Diamagnetism and the Landau bound combined

(a) A particle in the plane has H = Π² + V, where Π = p − A and ħ = 2m = 1. The field curl A is B = r²/2 + 2, and V = r⁴. Enclose its lowest energy E₀ over all angular momenta.
(b) As in (a), with B = r²/2 + 4.

Bounds are rounded outwards (lower ones down, upper ones up). Gaps and percentages come from the rounded numbers as printed.

(a) As [Π₁, Π₂] = iB, Π² − B is a square. By the diamagnetic inequality also Π² ≥ div W − W² for any radial field W, with div W = W′ + W/r. Mixing them in shares θ and 1 − θ gives H ≥ U = V + θB + (1 − θ)(div W − W²).

θ = 1 has U = r⁴ + r²/2 + 2, and so E₀ ≥ 2.

θ = 0 with W = r²/4 + 9r/8 has
  U = r⁴ + (−r⁴/16 − 9r³/16 − 81r²/64 + 3r/4 + 9/4) = 15r⁴/16 − 9r³/16 − 81r²/64 + 3r/4 + 9/4
  U − 33/16 = 15r⁴/16 − 9r³/16 − 81r²/64 + 3r/4 + 3/16 = r(r − 1)²(15r/16 + 21/16) + (27/64)(r − 2/3)² ≥ 0
so E₀ ≥ 33/16 > 2.06.

θ = 2/3 with W = 3r²/4 + 7r/4 has
  U = r⁴ + (2/3)(r²/2 + 2) + (1/3)(−9r⁴/16 − 21r³/8 − 49r²/16 + 9r/4 + 7/2) = 13r⁴/16 − 7r³/8 − 11r²/16 + 3r/4 + 5/2
  U − 5/2 = 13r⁴/16 − 7r³/8 − 11r²/16 + 3r/4 = r(r − 1)²(13r/16 + 3/4) ≥ 0
so E₀ ≥ 5/2 = 2.5.

Upper bound. Take A azimuthal, of size r³/8 + r. Radial states see the potential r⁶/64 + 5r⁴/4 + r². The state ψ = e^(−ar²/2) has ⟨rⁿ⁺²⟩/⟨rⁿ⟩ = (n + 2)/(2a), and kinetic energy a. So ⟨H⟩ = a + 3/(32a³) + 5/(2a²) + 1/a, which has a minimum near a = 1.92, and a = 2 gives E₀ ≤ 2 + 3/256 + 5/8 + 1/2 = 803/256 < 3.14.

So 2.50 ≤ E₀ ≤ 3.14, a gap of 25% of ⟨Π²⟩ (2.57). Numerically (uncertified) E₀ ≈ 3.107. On the same scale the lower bounds 2.00, 2.06 and 2.50 miss it by 43%, 41% and 24%, and the upper by 1.3%.

(b) θ = 1 has U = r⁴ + r²/2 + 4, and so E₀ ≥ 4.

θ = 0 with W = r²/2 + r has
  U = r⁴ + (−r⁴/4 − r³ − r² + 3r/2 + 2) = 3r⁴/4 − r³ − r² + 3r/2 + 2
  U − 2 = 3r⁴/4 − r³ − r² + 3r/2 = (3/4)r²(r − 3/2)² + (5/4)r(r − 43/40)² + 71r/1280 ≥ 0
so E₀ ≥ 2.

θ = 9/10 with W = r² + 3r has
  U = r⁴ + (9/10)(r²/2 + 4) + (1/10)(−r⁴ − 6r³ − 9r² + 3r + 6) = 9r⁴/10 − 3r³/5 − 9r²/20 + 3r/10 + 21/5
  U − 25/6 = 9r⁴/10 − 3r³/5 − 9r²/20 + 3r/10 + 1/30 = r(r − 3/4)²(9r/10 + 3/4) + (27/160)(r − 13/36)² + 29/2560 ≥ 0
so E₀ ≥ 25/6 > 4.166.

Upper bound. Take A azimuthal, of size r³/8 + 2r. Radial states see the potential r⁶/64 + 3r⁴/2 + 4r². The state ψ = e^(−ar²/2) has ⟨rⁿ⁺²⟩/⟨rⁿ⟩ = (n + 2)/(2a), and kinetic energy a. So ⟨H⟩ = a + 3/(32a³) + 3/a² + 4/a, which has a minimum near a = 2.53, and a = 5/2 gives E₀ ≤ 5/2 + 3/500 + 12/25 + 8/5 = 2293/500 = 4.586.

So 4.166 ≤ E₀ ≤ 4.586, a gap of 9.8% of ⟨Π²⟩ (4.27). Numerically (uncertified) E₀ ≈ 4.5757. On the same scale the lower bounds 4.000, 2.000 and 4.166 miss it by 13%, 60% and 9.6%, and the upper by 0.24%.